A four-state model of the double occupancy of N1 in NHCHCHNH, bounded by hand

C₂H₄N₂ is the planar all-trans zigzag NH–CH–CH–NH, numbered 1 to 4 in that order. Its chain bonds lie in the yz plane at ±30° to +y, with the even atoms towards +z, and all its angles are 120°, with the zigzag continued by the H on N1 and the H on N4. Its bonds, and their symmetric copies, are N1–C2 = 1.27, C2–C3 = 1.47, N–H = 1.01 and C–H = 1.09 Å. Take the Coulomb Hamiltonian Ĥ of 4 π electrons (26 more are frozen) in 4 orbitals: π₁² π₂² of Hartree–Fock (RHF) in cc-pVDZ, and the 2 virtual π combinations closest to the STO-3G space. A is the double occupancy of N1, n↑n↓ in its atomic π orbital, averaged over its C₂h images. Atomic orbitals are the valence STO-3G functions, projected on the active orbitals and Löwdin-orthogonalized.

Keep only the RHF determinant Φ and the normalized parts π₂² → π₃² of ĤΦ, π₁ → π₃ of AΦ and π₁ π₂ → π₃ π₄ of ĤΦ. In that order, rounding defines a finite model. With rows separated by semicolons, the energy above Φ's, in 0.01 Eh, is
H = [0, 10, 0, 14; 10, 66, −10, −22; 0, −10, 49, 5; 14, −22, 5, 117],
and A = 0.3149 + 0.01B, with
B = [0, 10, 20, 11; 10, −6, −12, −7; 20, −12, 10, 14; 11, −7, 14, 4].
Enclose ⟨B⟩ in the lowest eigenvector ψ of H, whose eigenvalue is E₀. Bounds are rounded outwards.

The bounds on s² and 2sΔ, and the second proof's energy U, are rounded up before they are used. Widths and the percentage come from the printed numbers.

Without its first row and column, H has Gershgorin discs that start at 66 − 10 − 22 = 34, 49 − 10 − 5 = 34 and 117 − 22 − 5 = 90. By interlacing, its second eigenvalue is at least β = 34. The discs of B give −41 ≤ B ≤ 56. A trial vector with mean energy U and variance σ² is within an angle of ψ whose sine s obeys s² ≤ σ²/(σ² + (β − U)²). If B has mean b and variance Δ² in it, splitting ψ along and across it gives b − 2sΔ − s²(b + 41) ≤ ⟨B⟩ ≤ b + 2sΔ + s²(56 − b).

Φ itself has U = b = 0, σ² = 10² + 14² = 296 and Δ² = 10² + 20² + 11² = 621. So s² ≤ 296/(296 + 34²) ≈ 0.204, 2sΔ ≤ 22.6, and ⟨B⟩ lies in [−31, 35].

First-order perturbation theory gives (1, −10/66, 0/49, −14/117), and 20 times that rounds to v = (20, −3, 0, −2). Then v·v = 413, Hv = (−58, 46, 20, 112) and Bv = (−52, 232, 408, 233), so U = −1522/413 ≈ −3.6852, σ² = 18424/413 − U² ≈ 31.029, b = −2202/413 ≈ −5.332 and Δ² = 277281/413 − b² ≈ 643.0. So s² ≤ 31.029/(31.029 + 37.685²) ≈ 0.0214, 2sΔ ≤ 7.42, and ⟨B⟩ lies in [−14, 4].

Correcting each entry but the first by its residual over H_ii − U gives (20, −3 − 34.9/69.7, −20/52.7, −2 − 104.6/120.7), and 5 times that rounds to v = (100, −18, −2, −14). Then v·v = 10524, Hv = (−376, 140, 12, 148) and Bv = (−374, 1230, 2000, 1142), so U = −42216/10524 ≈ −4.01140, σ² = 183024/10524 − U² ≈ 1.2998, b = −79528/10524 ≈ −7.557 and Δ² = 6956940/10524 − b² ≈ 603.9. So s² ≤ 1.2998/(1.2998 + 38.011²) ≈ 0.000899, 2sΔ ≤ 1.48, and ⟨B⟩ lies in [−9.1, −6.0].

A second proof needs no gap. If H + λB − L is positive, its mean in ψ gives λ⟨B⟩ ≥ L − E₀ ≥ L − U, with U = −4.011 from the last v. Each L is just under the lowest eigenvalue of H + λB, found numerically, at the best of 12 round λ of each sign. For λ = 0.05 and L = −4.462 that matrix is [4.462, 10.5, 1, 14.55; 10.5, 70.162, −10.6, −22.35; 1, −10.6, 53.962, 5.7; 14.55, −22.35, 5.7, 121.662]. Eliminating from the last row up, exactly but shown rounded, leaves [2.7219, 13.1729, 0.3183; 13.1729, 66.0562, −9.5529; 0.3183, −9.5529, 53.6949], then [2.72, 13.2295; 13.2295, 64.3566], and finally 2.72 − 13.2295²/64.3566 ≈ 0.0005. All pivots are positive, so ⟨B⟩ ≥ (−4.462 + 4.011)/0.05 = −9.02.

For λ = −0.05 and L = −3.653 that matrix is [3.653, 9.5, −1, 13.45; 9.5, 69.953, −9.4, −21.65; −1, −9.4, 52.153, 4.3; 13.45, −21.65, 4.3, 120.453]. Eliminating from the last row up, exactly but shown rounded, leaves [2.1511, 11.9175, −1.4801; 11.9175, 66.0617, −8.6271; −1.4801, −8.6271, 51.9995], then [2.109, 11.6719; 11.6719, 64.6304], and finally 2.109 − 11.6719²/64.6304 ≈ 0.001. All pivots are positive, so ⟨B⟩ ≤ (−3.653 + 4.011)/(−0.05) = −7.16.

The second proof's interval is 1.7 times narrower than the first proof's best. Together they put ⟨B⟩ in [−9.02, −7.16], and this model's ⟨A⟩ in [0.2247, 0.2433]. Diagonalization (uncertified) gives E₀ = −4.028, a second eigenvalue of 44.6 against β = 34, and ⟨B⟩ = −8.104, of whose size the width is 23%. With all ¹Ag states of these orbitals, ⟨A⟩ would be 0.206; the bounds cover neither the truncation nor the rounding.